An infinite octahedral (1T) layer of BeI₂, with a cell of 7.2 bohr and model ions

The sheet has two axes of 7.2 bohr at 120°, and each cell holds Be at (0, 0, 0) and I at ±(1/3, 2/3, 2.7), given as two fractions of those axes and a height z in bohr. The atoms are clamped model ions, with Z = 2, r_c = 1 for Be, and Z = 7, r_c = 1 for I. They repel as point charges, and attract an electron by −Z[erf(2r/r_c + 2) + erf(2r/r_c − 2)]/2r. Electrons, N = 16 per cell, move in all of three-dimensional space with kinetic energy p²/2 and repulsion 1/r (atomic units). Bound the ground-state energy per cell, e, in the limit of large periodic supercells. Then do the same for a second geometry (sheet of corner-sharing squares), with N = 16. That sheet has two perpendicular axes of 9.2 bohr, and each cell holds Be at (0, 0, 0) and I at (1/2, 0, 0), (0, 1/2, 0), given as two fractions of those axes and a height z in bohr.

Bounds are rounded outwards (lower ones down, upper ones up). Gaps, percentages and bounds on energy differences come from the printed numbers.

From below. Replace the repulsion by erf(r/s)/r with s = 1.6, which is smaller and has a positive Fourier transform. Its energy then lies above its tangent at any reference charge (Onsager). Neutralize each ion by Gaussian clouds ∝ exp(−r²/w²), with the charges Be 2 (w = 2.5); I 7 (w = 2). The electrons become independent, and a cloud of charge q adds q erf(r/√(w² + s²))/r to its ion's potential, which makes it short-ranged:

r | 0.5 | 1 | 2 | 3 | 4
Be | 0.44 | −0.27 | −0.34 | −0.10 | −0.028
I | 1.9 | −0.57 | −0.93 | −0.23 | −0.048

The constants per cell are −N/(s√π) = −5.642 for the electrons' self-energy, −17.596 for the clouds', and 1.005 from the leftover repulsions Σqq′ erfc(d/√(w² + w′² + s²))/d between sites at distance d. They come from these pairs, at unrounded d:

pair | d | number per cell | energy
Be–I | 4.957 | 6 | 0.850
I–I | 6.815 | 3 | 0.065
Be–Be | 7.200 | 3 | 0.014
I–I | 7.200 | 6 | 0.071
Be–I | 8.741 | 6 | 0.005
others | – | – | 0.0004

Neumann walls can only lower the levels, so cut space at a centred slab of thickness 16. Outside it the potential exceeds −0.0046, so nothing there lies below the Fermi level, −0.200. Each screened ion's potential is negative from the walls on, so adding its mirror images lowers the potential inside and makes it periodic. Those bands are certified with 1393 cosine and plane waves, where a Schur complement for the others costs 0.015, and on 100 k-points, where concavity in k costs 0.027. With both allowances they sum to at least −5.594, and the occupied ones, with all but the farthest waves' part of that complement, are:

band | near k = 0 | sampled range | electrons | energy
1 | −0.645 | −0.645 to −0.590 | 2 | −1.225
2 | −0.595 | −0.595 to −0.581 | 2 | −1.168
3 | −0.320 | −0.365 to −0.316 | 2 | −0.680
4 | −0.218 | −0.325 to −0.218 | 2 | −0.603
5 | −0.215 | −0.305 to −0.215 | 2 | −0.538
6 | −0.215 | −0.274 to −0.215 | 2 | −0.491
7 | −0.200 | −0.237 to −0.200 | 2 | −0.441
8 | −0.200 | −0.217 to −0.200 | 2 | −0.419
The energies total −5.565. Concavity, the farthest waves and rounding take off another 0.029.

From above. Take Bloch orbitals that vanish on the walls (1308 waves, periodic parts frozen around each of 25 k-points). Confining the electric field to the slab can only raise its energy (Thomson), which bounds the electrostatics by an Ewald sum over mirror images, whose cores only repel. The freezing damps exchange at separation r by no more than a factor 1 − (r/17)², and what lies beyond is negative and dropped.

trial state | kinetic | ions and Hartree ≤ | exchange ≤ | e ≤ | time
unpolarized | 7.121 | −26.064 | −4.546 | −23.48 | 28 s

The lower bound depends on the clouds as follows, each with its own s. The sums list the three constants in the order above, and gaps are relative to the trial state's exchange energy.

clouds | s | constants + bands | e ≥ | gap to −23.48, over 4.546 | time
points (w = 0) | 2.5 | −3.611 − 23.019 + 0.090 − 4.501 | −31.05 | 167% | 10 s
Be 2 (w = 2.5); I 7 (w = 2) | 1.6 | −5.642 − 17.596 + 1.005 − 5.594 | −27.83 | 96% | 10 s

At fixed clouds, s trades two losses, measured here in the best trial state: the dropped repulsion erfc(r/s)/r, mirror images included, and the energy of the density's fluctuations about its mean.

s | dropped repulsion | fluctuations | constants + bands | e ≥
0.72 | 0.383 | 8.33 | −12.538 − 19.569 + 0.604 − 1.401 | −32.91
1.1 | 0.899 | 4.34 | −8.206 − 18.828 + 0.728 − 2.597 | −28.91
1.6 | 1.91 | 2.25 | −5.642 − 17.596 + 1.005 − 5.594 | −27.83
2 | 2.97 | 1.47 | −4.514 − 16.517 + 1.355 − 8.578 | −28.26
2.4 | 4.24 | 1.02 | −3.761 − 15.433 + 1.853 − 11.914 | −29.26

The walls can also be moved in. The spreads are the electrons' uncertified rms z.

slab | potential outside ≥ | e ≥ (Neumann) | spread | e ≤ (Dirichlet) | spread
12 | −0.15 | −28.01 | 2.95 | −23.26 | 2.82
14 | −0.030 | −27.85 | 2.89 | −23.45 | 2.88
16 | −0.0046 | −27.83 | 2.87 | −23.48 | 2.91

So −27.83 ≤ e ≤ −23.48, a gap of 0.272 per electron. Per cell it is 96% of the trial exchange energy and 19% of the upper bound's size. Narrowing the slab to 12 costs 0.18 below and 0.22 above. At s = 1.6 the two losses make up 43.9% and 51.7% of the gap, and the band sum's allowances 1.0%, which leaves 3.4% for the rest.

The second sheet. With s = 1.6 and the clouds Be 2 (w = 2.6); I 7 (w = 1.9), the pair terms include 0.857 from 4 Be–I at 4.600, 0.098 from 4 I–I at 6.505 and 0.001 from 2 Be–Be at 9.200. In a slab of 12, the floor outside is −0.0033 and the bands fill to −0.106:

band | parity | near k = 0 | sampled range | electrons | energy
1 | even in z | −0.583 | −0.583 to −0.544 | 2 | −1.128
2 | even in z | −0.510 | −0.547 to −0.510 | 2 | −1.065
3 | even in z | −0.301 | −0.383 to −0.301 | 2 | −0.660
4 | even in z | −0.290 | −0.290 to −0.234 | 2 | −0.520
5 | even in z | −0.160 | −0.226 to −0.160 | 2 | −0.399
6 | odd in z | −0.221 | −0.221 to −0.185 | 2 | −0.406
7 | odd in z | −0.157 | −0.188 to −0.157 | 2 | −0.351
8 | even in z | −0.145 | −0.177 to −0.098 | 1.96 | −0.283
9 | even in z | −0.106 | −0.106 to 0.088 | 0.04 | −0.004
The energies total −4.816. Concavity, the farthest waves and rounding take off another 0.039.

trial state | kinetic | ions and Hartree ≤ | exchange ≤ | e ≤ | time
unpolarized | 7.050 | −25.998 | −4.481 | −23.42 | 18 s

clouds | s | constants + bands | e ≥ | gap to −23.42, over 4.481 | time
points (w = 0) | 2.5 | −3.611 − 23.019 + 0.120 − 4.514 | −31.03 | 170% | 3 s
Be 2 (w = 2.6); I 7 (w = 1.9) | 1.6 | −5.642 − 18.243 + 0.957 − 4.855 | −27.79 | 98% | 3 s

s | dropped repulsion | fluctuations | constants + bands | e ≥
0.72 | 0.375 | 8.39 | −12.538 − 20.478 + 0.622 − 1.056 | −33.45
1.1 | 0.880 | 4.39 | −8.206 − 19.631 + 0.728 − 1.999 | −29.11
1.6 | 1.86 | 2.30 | −5.642 − 18.243 + 0.957 − 4.855 | −27.79
2 | 2.88 | 1.51 | −4.514 − 17.046 + 1.235 − 7.855 | −28.18
2.4 | 4.06 | 1.05 | −3.761 − 15.861 + 1.615 − 11.142 | −29.15

slab | potential outside ≥ | e ≥ (Neumann) | spread | e ≤ (Dirichlet) | spread
7 | −0.25 | −28.40 | some at the floor | −23.04 | 1.26
10 | −0.021 | −27.80 | 1.40 | −23.40 | 1.39
12 | −0.0033 | −27.79 | 1.39 | −23.42 | 1.42

So −27.79 ≤ e ≤ −23.42, a gap of 0.273 per electron. Per formula unit, the second energy minus the first lies between −4.31 and 4.41, though the upper bounds alone differ by 0.06.